Bounds on Li₄¹⁰⁺ (line, R = 0.8 bohr) carried over from other molecules

Two electrons move in the continuum around fixed nuclei: Li(1), Li(2), Li(3) and Li(4) lie on a line in that order, with spacing R, where R = 0.8. In atomic units Ĥ = h₁ + h₂ + 1/r₁₂, with h = −∇²/2 − 3/r_Li(1) − 3/r_Li(2) − 3/r_Li(3) − 3/r_Li(4). Energies omit the nuclear repulsion, 3·9/0.8 + 2·9/1.6 + 9/2.4 = 48.75. The point group is D∞h, of whose rotations about the z axis only multiples of 45° are used to sort the states. How well do certified results for other charges and sizes bound the energy E of its lowest singlet and triplet, with no new integral?

Bounds are rounded outwards (lower ones down, upper ones up), with L/κ and its weighted sum rounded down and the cost of missing charge up. Percentages come from the printed numbers.

Let another molecule have the certified lower bound L, and fit on some of these centres when enlarged κ times. Scaling gives κT − ΣZ/r + 1/r₁₂ ≥ L/κ with its charges Z, where T is the kinetic energy. Averaging over equivalent placings shares those charges out. From a library of solved molecules of comparable charge and size, a linear program picks some, with weights w that use no more repulsion than Ĥ has (Σw ≤ 1), and leave a share t = 1 − Σwκ ≥ 0 of T. If charges totalling z are missing once w is rounded down, they and tT are bounded like a hydrogenic atom, which costs z²/t for singlets and 5z²/(8t) for triplets. Then E is at least Σ wL/κ less that cost. Each row names a molecule, its charges and the centres that it is put on, and κ is the first two centres' distance here over that in the molecule (rounded up if irrational).

singlets of diatomics | L | κ | Z at Li(1) | Z at Li(2) | L/κ | w
B₂⁸⁺ (5, 5) on Li(1), Li(3) | −29.508 | 1.6/2 = 0.8 | 2.5 | 2.5 | −36.885 | 5/12
C₂¹⁰⁺ (6, 6) on Li(1), Li(3) | −43.354 | 1.6/1.5 = 16/15 | 3 | 3 | −40.645 | 0.375
O₂¹⁴⁺ (8, 8) on Li(1), Li(3) | −76.025 | 1.6/1.25 = 1.28 | 4 | 4 | −59.395 | 5/24
weighted sum |  | 1 | 3 | 3 | −42.9846 | 1

No charge is missing, so E ≥ −42.9846.

singlets of up to three centres | L | κ | Z at Li(1) | Z at Li(2) | L/κ | w
Li₂He⁶⁺ (3, 2, 3) on Li(1), Li(2), Li(4) | −13.951 | 0.8/1 = 0.8 | 3 | 1 | −17.439 | 0.537
B₃¹³⁺ (5, 5, 5) on Li(1), Li(2), Li(3) | −42.865 | 0.8/1 = 0.8 | 2.5 | 5 | −53.582 | 0.218
C₃¹⁶⁺ (6, 6, 6) on Li(1), Li(2), Li(3) | −83.017 | 0.8/0.5 = 1.6 | 3 | 6 | −51.886 | 0.228
Ne₂¹⁸⁺ (10, 10) on Li(1), Li(4) | −115.216 | 2.4/1.25 = 1.92 | 10 | 0 | −60.009 | 0.015
weighted sum |  | 0.9976 | 2.99 | 2.995 | −33.7758 | 0.998

With z = 2·0.01 + 2·0.005 and t = 0.0024, E ≥ −33.7758 − 0.3750 = −34.1508.

singlets of up to four centres | L | κ | Z at Li(1) | Z at Li(2) | L/κ | w
He₄⁶⁺ (2, 2, 2, 2) on Li(1), Li(2), Li(3), Li(4) | −15.678 | 0.8/0.8 = 1 | 2 | 2 | −15.678 | 0.5
Be₄¹⁴⁺ (4, 4, 4, 4) on Li(1), Li(2), Li(3), Li(4) | −41.178 | 0.8/0.8 = 1 | 4 | 4 | −41.178 | 0.5
weighted sum |  | 1 | 3 | 3 | −28.4280 | 1

No charge is missing, so E ≥ −28.4280. From above, the library's best singlet trial function for this shape, that of He₄⁶⁺ (2, 2, 2, 2) on Li(1), Li(2), Li(3), Li(4), with κ = 0.64, has T ≤ 3.957, 1/r₁₂ ≤ 0.821 and Σ1/r ≥ 1.360 at Li(1)/Li(4) and 2.753 at Li(2)/Li(3), so E ≤ 3.957/0.64² + (0.821 − 6·1.360 − 6·2.753)/0.64 ≤ −27.615.

triplets of diatomics | L | κ | Z at Li(1) | Z at Li(2) | L/κ | w
B₂⁸⁺ (5, 5) on Li(1), Li(3) | −29.508 | 1.6/2 = 0.8 | 2.5 | 2.5 | −36.885 | 5/12
C₂¹⁰⁺ (6, 6) on Li(1), Li(3) | −43.352 | 1.6/1.5 = 16/15 | 3 | 3 | −40.643 | 0.375
O₂¹⁴⁺ (8, 8) on Li(1), Li(3) | −76.024 | 1.6/1.25 = 1.28 | 4 | 4 | −59.394 | 5/24
weighted sum |  | 1 | 3 | 3 | −42.9837 | 1

No charge is missing, so E ≥ −42.9837.

triplets of up to three centres | L | κ | Z at Li(1) | Z at Li(2) | L/κ | w
Li₂He⁶⁺ (3, 2, 3) on Li(1), Li(2), Li(4) | −13.885 | 0.8/1 = 0.8 | 3 | 1 | −17.357 | 0.537
B₃¹³⁺ (5, 5, 5) on Li(1), Li(2), Li(3) | −41.816 | 0.8/1 = 0.8 | 2.5 | 5 | −52.270 | 0.218
C₃¹⁶⁺ (6, 6, 6) on Li(1), Li(2), Li(3) | −77.445 | 0.8/0.5 = 1.6 | 3 | 6 | −48.404 | 0.228
Ne₂¹⁸⁺ (10, 10) on Li(1), Li(4) | −115.216 | 2.4/1.25 = 1.92 | 10 | 0 | −60.009 | 0.015
weighted sum |  | 0.9976 | 2.99 | 2.995 | −32.6519 | 0.998

With z = 2·0.01 + 2·0.005 and t = 0.0024, E ≥ −32.6519 − 0.2344 = −32.8863.

triplets of up to four centres | L | κ | Z at Li(1) | Z at Li(2) | L/κ | w
He₄⁶⁺ (2, 2, 2, 2) on Li(1), Li(2), Li(3), Li(4) | −14.679 | 0.8/0.8 = 1 | 2 | 2 | −14.679 | 0.5
Be₄¹⁴⁺ (4, 4, 4, 4) on Li(1), Li(2), Li(3), Li(4) | −39.963 | 0.8/0.8 = 1 | 4 | 4 | −39.963 | 0.5
weighted sum |  | 1 | 3 | 3 | −27.3210 | 1

No charge is missing, so E ≥ −27.3210. From above, the library's best triplet trial function for this shape, that of He₄⁶⁺ (2, 2, 2, 2) on Li(1), Li(2), Li(3), Li(4), with κ = 0.64, has T ≤ 4.520, 1/r₁₂ ≤ 0.549 and Σ1/r ≥ 1.570 at Li(1)/Li(4) and 2.521 at Li(2)/Li(3), so E ≤ 4.520/0.64² + (0.549 − 6·1.570 − 6·2.521)/0.64 ≤ −26.460.

Solving this system directly shows the losses. In brackets is each bound's distance from the direct upper bound, relative to the ionization energy (the ion's ground energy, from a separate trial function, less this level's upper bound: −14.598 + 27.659 = 13.061 for ¹Σg⁺, −14.598 + 26.485 = 11.887 for ³Σu⁺):

spin | direct enclosure | direct, without electron repulsion | carried lower bounds | carried upper bound
singlet | [−27.6592527, −27.6591802] | −29.198 (12%) | −42.9846 (117%), −34.1508 (50%), −28.4280 (5.9%) | −27.615 (0.34%)
triplet | [−26.4855731, −26.4855205] | −27.386 (7.6%) | −42.9837 (139%), −32.8863 (54%), −27.3210 (7.0%) | −26.460 (0.21%)

The carried bounds alone put the triplet at least 0.2940 above the singlet.